Blume–Emery–Griffiths model on the triangular bilayer, with J₁, J₁′, J₂, K₁, h and D

The infinite triangular bilayer consists of the integer points (x, y, z) with z = 0 or 1, with metric R² = x² + xy + y² + z². Each site has a spin S = 0 or ±1, and H = Σ J SᵢSⱼ + Σ K Sᵢ²Sⱼ² + Σ D Sᵢ² − Σ h Sᵢ, counting each pair once, with couplings labelled by symmetry class.

class | R² | example | pairs per site
1 | 1 | (0,0,0) to (1,0,0), Δz = 0 | 3
1′ | 1 | (0,0,0) to (0,0,1), Δz = ±1 | 1/2
2 | 2 | (0,0,0) to (1,0,1) | 3

Bound the ground-state energy per site, E₀, for (J₁, J₁′, J₂, K₁, h, D) = (10, 3, −2, −2, 17, −4), (6, 6, −1, 1, 14, 5), (3, −1, 3, 2, 13, 1) and (4, −4, −2, 1, 8, 4).

With spatial averages M = ⟨S⟩, Q = ⟨S²⟩, C = ⟨SᵢSⱼ⟩ and X = ⟨Sᵢ²Sⱼ²⟩, the energy per site is E = 3J₁C₁ + (1/2)J₁′C₁′ + 3J₂C₂ + 3K₁X₁ − hM + DQ. An inequality that holds in every state of a small cluster can be averaged over all the cluster's symmetry images. That makes it a linear constraint on these moments in any configuration, periodic or not. Below, a, b, c, … are the values on a cluster's sites, in order, and brackets give the classes of their pairs. Each step adds a constraint that the last optimum violates, and minimizes E again. The steps were picked from a wider search, with the final certificate known.

For (10, 3, −2, −2, 17, −4), E = −17M − 4Q + 30C₁ + (3/2)C₁′ − 6C₂ − 6X₁. Term by term, E ≥ −129/2 at the moments (M, Q, C₁, C₁′, C₂, X₁) = (1, 1, −1, −1, 1, 1).
On the pair a (0,0,0), b (1,0,0) [in class 1], the integer N = a+b has ⟨N⟩ = 2M and ⟨N²⟩ = 2Q + 2C₁, so N(N−1) ≥ 0 gives L₁ = −M + Q + C₁ ≥ 0. It was −1 at the last optimum; now linear programming gives E ≥ −95/2 at (0, 1, −1, −1, 1, 1).
On the equilateral triangle a (0,0,0), b (1,0,0), c (0,1,0) [all pairs in class 1], (a+b+c)(a+b+c−1) ≥ 0 gives L₂ = −M + Q + 2C₁ ≥ 0. It was −1; now E ≥ −69/2 at (1, 1, 0, −1, 1, 1).
On (0,0,0), (0,0,1) [in class 1′], (a+b)(a+b−1) ≥ 0 gives L₃ = −M + Q + C₁′ ≥ 0. It was −1; now E ≥ −33 at (1, 1, 0, 0, 1, 1).
On the sites of L₃, −a − b + ab ≥ −1 in all 3² states, so L₄ = 1 − 2M + C₁′ ≥ 0. It was −1; now E ≥ −65/2 at (0, 1, −1/2, −1, 1, 1).
On (0,0,0), (0,1,0), (1,0,1) [ab in class 1; ac, bc in 2], (a+b−c)(a+b−c−1) ≥ 0 gives L₅ = −M + 3Q + 2C₁ − 4C₂ ≥ 0. It was −2; now E ≥ −59/2 at (0, 1, −1/2, −1, 1/2, 1).
On the sites of L₅, a² + b² + ab − ac − bc − a²b² ≥ 0 in all 3³ states, so L₆ = 2Q + C₁ − 2C₂ − X₁ ≥ 0. It was −1/2; now E ≥ −57/2 at (1, 1, 0, 1, 1/2, 1).
On the sites of L₁, −a − b + a² + b² + ab − a²b² ≥ 0 in all 3² states, so L₇ = −2M + 2Q + C₁ − X₁ ≥ 0. It was −1; now E ≥ −169/6 at (1/3, 1, −1/3, −1/3, 1/3, 1).
The certificate is E + 169/6 = (40/3)L₂ + (3/2)L₄ + 3L₆ + (1/3)L₇ + 24(1 − Q) + (8/3)(1 − X₁), in which no term is negative. From above, a search of periodic cells suggests S = −1 where x − y − z ≡ 0 mod 3; otherwise S = +1 (6-site cell). Per cell SᵢSⱼ sums to −6 over 18, −1 over 3 and 6 over 18 pairs, which matches the optimum, so E₀ = −169/6.
Relative to the ordering energy (a uniformly random configuration’s energy minus this one’s), −16/3 + 169/6 = 137/6, the gap went 159%, 85%, 28%, 21%, 19%, 5.8%, 1.5%, 0, and dropping one constraint reopens it to 58% (L₂), 2.2% (L₄), 5.8% (L₆) or 1.5% (L₇). For general couplings the multipliers are (6J₁ + J₁′ + 3J₂ − h)/3 on L₂, J₁′/2 on L₄, −3J₂/2 on L₆, (4h − 6J₁ − 4J₁′ − 3J₂)/6 on L₇, h − J₁′ − 3J₂ − D on (1 − Q) and (3J₁ + 2J₁′ + 6J₂ − 9K₁ − 2h)/3 on (1 − X₁). Varying h alone, the proof holds for 33/2 ≤ h ≤ 21.

For (6, 6, −1, 1, 14, 5), E = −14M + 5Q + 18C₁ + 3C₁′ − 3C₂ + 3X₁. With L₁ to L₇, E ≥ −17/2 at (0, 1, −1/2, −1, 1/2, 0).
On the sites of L₁, −a² − b² + a²b² ≥ −1 in all 3² states, so L₈ = 1 − 2Q + X₁ ≥ 0. It was −1; now E ≥ −43/8 at (1/4, 3/4, −1/4, −1/2, 3/8, 1/2).
On (0,0,0), (1,0,0), (0,1,0), add these lines, whose means follow the arrows:
  −(a + b + c) → −3M
  −(a² + b² + c²) → −3Q
  ab + ac + bc → 3C₁
  a²b² + a²c² + b²c² → 3X₁
Over 3³ states the least sum is −2, so L₉ = 2 − 3M − 3Q + 3C₁ + 3X₁ ≥ 0. It was −1/4; now E ≥ −31/6 at (1/6, 5/6, −1/3, −2/3, 1/3, 2/3).
The certificate is E + 31/6 = 7L₂ + (3/2)L₃ + (3/2)L₄ + (3/2)L₆ + 2L₈ + (5/6)L₉. Take S = 0 at (1,0,1); S = −1 at (0,0,0), (0,1,1); otherwise S = +1, with periods (1,1,0), (−1,2,0) (6-site cell). Per cell SᵢSⱼ sums to −6 over 18, −2 over 3 and 6 over 18 pairs, which matches the optimum, so E₀ = −31/6.
Relative to the ordering energy, 14/3 + 31/6 = 59/6, the gap went 34%, 2.1%, 0, and dropping one constraint reopens it to 59% (L₂), 5.1% (L₃), 5.1% (L₄), 3.4% (L₆), 3.4% (L₈) or 2.1% (L₉). The simpler choice of S = −1 where y + z ≡ 0 mod 2; otherwise S = +1 (4-site cell) has moments (0, 1, −1/3, −1, 1/3, 1), so the certificate's nonzero terms are L₂ = 1/3 and L₉ = 1, and it lies 7·(1/3) + (5/6)·1 = 19/6 above the lower bound.

For (3, −1, 3, 2, 13, 1), E = −13M + Q + 9C₁ − (1/2)C₁′ + 9C₂ + 6X₁. With L₁ to L₉, E ≥ −83/6 at (5/6, 1/2, 2/3, 1, −1, 0).
On (0,0,0), (a)(a−1) ≥ 0 gives L₁₀ = −M + Q ≥ 0. It was −1/3; now E ≥ −27/2 at (1/3, 1/3, 0, 1, −1, 0).
On (0,0,0), (1,0,1) [in class 2], (a+b)(a+b−1) ≥ 0 gives L₁₁ = −M + Q + C₂ ≥ 0. It was −1; now E ≥ −7 at (0, 1, −1/2, 1, −1, 1).
On the sites of L₅, (a+b+c)(a+b+c−1) ≥ 0 gives L₁₂ = −3M + 3Q + 2C₁ + 4C₂ ≥ 0. It was −2; now E ≥ −83/18 at (5/9, 7/9, 1/9, 1, −2/9, 5/9).
On the sites of L₁₁, −a − b + ab ≥ −1 in all 3² states, so L₁₃ = 1 − 2M + C₂ ≥ 0. It was −1/3, but (7/18, 11/18, 1/9, 1, −2/9, 2/9) still reaches −83/18.
On the sites of L₃, (a−b)(a−b−1) ≥ 0 gives L₁₄ = Q − C₁′ ≥ 0. It was −7/18; now E ≥ −53/12 at (7/18, 11/18, 1/9, 11/18, −2/9, 2/9).
On the sites of L₅, −a − b − c + ab + ac + bc + a²b² ≥ −1 in all 3³ states, so L₁₅ = 1 − 3M + C₁ + 2C₂ + X₁ ≥ 0. It was −5/18; now E ≥ −25/6 at (1/3, 1/3, 0, 1/3, 0, 0).
The certificate is E + 25/6 = (3/2)L₉ + (5/3)L₁₂ + (1/2)L₁₄ + (7/6)L₁₅ + (1/3)X₁. Take S = +1 where x − y ≡ 0 mod 3; otherwise S = 0 (6-site cell). Per cell SᵢSⱼ sums to 0 over 18, 1 over 3 and 0 over 18 pairs, which matches the optimum, so E₀ = −25/6.
Relative to the ordering energy, 10/3 + 25/6 = 15/2, the gap went 129%, 124%, 38%, 5.9%, 5.9%, 3.3%, 0, and dropping one constraint reopens it to 10% (L₉), 34% (L₁₂), 4.4% (L₁₄) or 3.3% (L₁₅). For general couplings the multipliers are (2J₁ − J₂)/2 on L₉, (J₁′ − 9J₂ + 2h + 2D)/4 on L₁₀, (12J₁ + J₁′ + 3J₂ − 2h + 2D)/12 on L₁₂, −J₁′/2 on L₁₄, (6J₂ + 2h − 12J₁ − J₁′ − 2D)/6 on L₁₅ and (J₁′ + 3J₂ + 18K₁ + 2D − 6J₁ − 2h)/6 on X₁. Varying h alone, the proof holds for 13 ≤ h ≤ 14.

For (4, −4, −2, 1, 8, 4), E = −8M + 4Q + 12C₁ − 2C₁′ − 6C₂ + 3X₁. With L₁ to L₁₅, E ≥ −23/6 at (1/3, 2/3, −1/6, 2/3, 1/3, 1/2).
On the tetrahedron a (0,0,0), b (1,0,0), c (0,1,0), d (0,0,1) [ab, ac, bc in 1; ad in 1′; bd, cd in 2], N = a+b+c−d has ⟨N⟩ = 2M and ⟨N²⟩ = 4Q + 6C₁ − 2C₁′ − 4C₂, so N(N−1) ≥ 0 gives L₁₆ = −M + 2Q + 3C₁ − C₁′ − 2C₂ ≥ 0. It was −5/6; now E ≥ −7/3 at (1/3, 1/3, 0, 0, 1/6, 0).
The certificate is E + 7/3 = (1/2)L₃ + (1/4)L₅ + (1/2)L₇ + (7/6)L₉ + (1/4)L₁₀ + (5/2)L₁₆. Take S = +1 where x − y + z ≡ 0 mod 3; otherwise S = 0 (6-site cell). Per cell SᵢSⱼ sums to 0 over 18, 0 over 3 and 3 over 18 pairs, which matches the optimum, so E₀ = −7/3.
Relative to the ordering energy, 4 + 7/3 = 19/3, the gap went 24%, 0, and dropping one constraint reopens it to 2.6% (L₅), 2.6% (L₇), 18% (L₉) or 24% (L₁₆). Dropping just L₃ or L₁₀ costs nothing. As C₂ = 1/6 + (1/2)L₃ − (1/2)L₅ − (1/4)L₇ − (1/12)L₉ + (1/4)L₁₀ + (1/2)L₁₆, any configuration within ε of E₀ has 1/6 − 2ε ≤ C₂ ≤ 1/6 + ε.

The searches whose results were kept took 0.4 s.